Levels of a shifted logarithmic potential in two dimensions, bounded by its classical partition function

In the continuum in two dimensions, H = −∇² + V(r) (ħ = 1, mass ½), with V(r) = 50 ln(1 + r). Bound the lowest level E for |m| = 0, 1, 2, 4, 5, 6 and 10, from integrals of the Boltzmann factor e^(−tV). Errors, in brackets, are relative to the kinetic energy.

Bounds are rounded outwards (lower ones down, upper ones up). Errors come from the printed numbers, unless stated otherwise.

Dividing out r^|m| makes each of these levels a ground state in D = 2 + 2|m| dimensions. There the classical partition function is Z = cJ/t^(D/2), with J = ∫r^(D−1) e^(−tV) dr and c = 2^(1−D)/Γ(D/2). Golden–Thompson gives e^(−tE) ≤ Z for every t (Symanzik's bound). One can instead bound the kinetic energy by the density's entropy (log-Sobolev), and then use Gibbs' variational principle. That raises the bound to E ≥ (D ln(e/2) − ln Z)/t, which is exact for an oscillator. For comparison, Hardy's inequality gives E ≥ min[V + 0.25(D − 2)²/r²]. From above, ψ = e^(−tV/2) has the energy ⟨V⟩ + 0.25t²⟨V′²⟩, where V′ = 50/(1 + r). Integrals are enclosed in interval arithmetic, and errors are measured from the middle of a validated node count's interval.

For m = 0, D = 2, c = 1/2 and 20.845 < E < 20.846, with a kinetic energy near 6.17.
- Symanzik, at t = 0.2: J ≈ 0.01389 and ln Z ≈ −3.360, so E ≥ 16.80 (66%).
- Log-Sobolev, at t = 0.17: J ≈ 0.02051, so tE is at least about 0.614 + 2.808, and E ≥ 20.12 (12%). Numerically, Gibbs' step causes 84% of the unrounded error.
- The trial state, at t = 0.15: ⟨V⟩ ≈ 16.783 and ⟨V′²⟩ ≈ 1402.0, so E ≤ 24.67 (62%).

The log-Sobolev bound in the other sectors:
|m| | c | t | J | ln Z | lower
1 | 1/8 | 0.23 | 0.0009435 | −6.106 | 31.88 (9.0%)
2 | 1/64 | 0.28 | 0.00009713 | −9.579 | 40.78 (7.6%)
4 | 1/12288 | 0.37 | 3.3983×10⁻⁶ | −17.0374 | 54.34 (6.1%)
5 | 1/245760 | 0.41 | 1.036×10⁻⁶ | −20.843 | 59.81 (5.7%)
6 | 1/5898240 | 0.46 | 2.234×10⁻⁷ | −25.469 | 64.70 (5.3%)
10 | 1/7610145177600 | 0.63 | 4.143×10⁻⁹ | −43.880 | 80.36 (4.4%)

The other two lower bounds, the trial state's upper bound, and the true level with its uncertified kinetic energy:
|m| | Hardy | Symanzik | trial state | E between | ⟨T⟩
1 | 23.02 (105%) | 26.83 (64%) | 36.64 (43%) | 32.703 and 32.704 | 9.20
2 | 34.5 (64%) | 34.5 (64%) | 45.7 (36%) | 41.633 and 41.634 | 11.2
4 | 50.3 (35%) | 46.4 (63%) | 59.4 (30%) | 55.184 and 55.185 | 13.9
5 | 56.4 (29%) | 51.3 (63%) | 64.9 (29%) | 60.653 and 60.654 | 14.9
6 | 61.7 (24%) | 55.7 (63%) | 69.9 (28%) | 65.534 and 65.535 | 15.7
10 | 78.5 (15%) | 69.9 (63%) | 85.7 (25%) | 81.142 and 81.143 | 17.9

Hardy beats Symanzik for |m| = 4, 5, 6 and 10, but never beats log-Sobolev here.